Barta bounds for the 4fφ level of NBe¹⁰⁺ at R = 2.5

An electron in ℝ³ has H = −½Δ − 7/r_A − 4/r_B in atomic units, with A and B fixed 2.5 apart. With ξ = (r_A+r_B)/2.5 and η = (r_B−r_A)/2.5, 4fφ is ρ³e^(3iφ)f(ξ)g(η), in cylindrical ρ and φ, where f has no node and g has no node. We enclose its energy E without any integral.

Bounds are rounded outwards (lower ones down, upper ones up). Gaps come from the printed bounds.

The atomic ψ = ρ³e^(3iφ)exp(−(7/4)r_A) has Hψ/ψ = −49/32 − 4/r_B, which has no floor. With both cusps, ρ³e^(3iφ)exp(−(7/4)r_A − r_B) has Hψ/ψ = −65/32 − (7/4)cos θ, where AB subtends θ at the electron, so −121/32 ≤ E ≤ −9/32.

For E = −(8/25)p², 2r_Ar_B(H−E) acts on fg as the sum of
X = −(ξ²−1)∂² − 8ξ∂ + p²(ξ²−1) − 27.5ξ and Y = −(1−η²)∂² + 8η∂ + p²(1−η²) − 7.5η.
X's lowest eigenvalue α and Y's lowest β grow with p and cancel at 4fφ, so α + β ≥ 0 at some p proves E ≥ −(8/25)p². By Barta's inequality they lie within the ranges of Xf/f and Yg/g for positive trial functions.

From below, take p = 2.995, t = (ξ−1)/(ξ+1) in [0,1), and f = (ξ+1)^(0.6) e^(−2.995ξ)h(t). Then Xf/f has the term (5.99×4.6 − 27.5)ξ ≥ 0.054, and the rest is −5.994 − 2.16t − [t(1−t)²h″ + (4 − 12.78t − 3.2t²)h′]/h. Put h = exp(∫v dt) with v = 0.14. That makes the rest
−6.554 − 0.3904t + 0.4872t² − 0.0196t³,
whose turning and end values are −6.5540 at t = 0, −6.6335 at 0.41 and −6.4768 at 1. Adding the ξ term's 0.054, α ≥ −6.580.
Put g = exp(∫v dη) with v = 1.07 + 0.96η. Then Yg/g = 8.9700 − 7.5η − 8.9700η² − (1−η²)(2.1049 + 2.0544η + 0.9216η²) + 8η(1.07 + 0.96η)
= 6.8651 − 0.9944η − 0.1067η² + 2.0544η³ + 0.9216η⁴,
whose turning and end values are 6.6200 at η = −1, 7.1416 at −0.45, 6.6038 at 0.38 and 8.7400 at 1. So β ≥ 6.603, α + β ≥ 0.023, and E ≥ −(8/25)(2.995)² ≥ −2.871. Here and below, coefficients are shown rounded, but each step and value uses the exact ones.

From above, take p = 2.96, and f = (ξ+1)^(0.64) e^(−2.96ξ)h(t). Then Xf/f has the term (5.92×4.64 − 27.5)ξ ≤ −0.0312, and the rest is −6.3488 − 2.3296t − [t(1−t)²h″ + (4 − 12.56t − 3.28t²)h′]/h. Put h = exp(∫v dt) with v = 0.15. That makes the rest
−6.9488 − 0.4681t + 0.537t² − 0.0225t³,
whose turning and end values are −6.9488 at t = 0, −7.0528 at 0.45 and −6.9024 at 1. Adding the ξ term's −0.0312, α ≤ −6.933.
Put g = exp(∫v dη) with v = 1.2 + 0.58η. Then Yg/g = 8.7616 − 7.5η − 8.7616η² − (1−η²)(2.02 + 1.392η + 0.3364η²) + 8η(1.2 + 0.58η)
= 6.7416 + 0.708η − 2.438η² + 1.392η³ + 0.3364η⁴,
whose turning and end values are 2.5400 at η = −1, 6.7986 at 0.17, 6.5948 at 0.76 and 6.7400 at 1. So β ≤ 6.799, α + β ≤ −0.134, and E ≤ −(8/25)(2.96)² ≤ −2.803.

At p = 2.995, α's floor −6.580 becomes −8.10 without the coefficient 0.14. At p = 2.995, β's floor 6.603 becomes 0.18 without the coefficient 1.07 and −1.06 without the coefficient 0.96. Without (ξ+1)^(0.6), Xf/f would fall like −3.54ξ and give no bound.

Tuning p and the polynomials in the two exponents, of the listed degrees in t and η, gives these bounds on E. It starts from a fit to the finite-difference results below. The slack is how far the floors lie under α and β at the true p.
degrees | lower | upper | gap/(−E) | slack under α, β | time
0, 0 | −5.30 | −2.42 | 101% | 2, 14 | 4 ms
0, 1 | −3.79 | −2.71 | 38% | 2, 7 | 40 ms
1, 2 | −2.864 | −2.821 | 1.5% | 0.005, 0.2 | 80 ms
1, 3 | −2.845 | −2.834 | 0.39% | 0.005, 0.006 | 80 ms
2, 4 | −2.84399 | −2.84307 | 0.032% | 0.0006, 0.003 | 80 ms
3, 6 | −2.843652 | −2.843635 | 0.00060% | 3×10⁻⁶, 0.0001 | 0.1 s
4, 8 | −2.84364128 | −2.84364067 | 2.1×10⁻⁵% | <10⁻⁶, 2×10⁻⁶ | 0.1 s

Finite differences, uncertified, give E ≈ −2.84364 and α = −β ≈ −6.749. At degree 2, the best Yg/g touches its floor at −1.00 (weight 0.07) and 0.38 (weight 0.93), the weights being the Lagrange multipliers of the search for the highest floor. As a distribution these have ⟨η⟩ = 0.28 and ⟨η²⟩ = 0.20, against the true 0.26 and 0.18.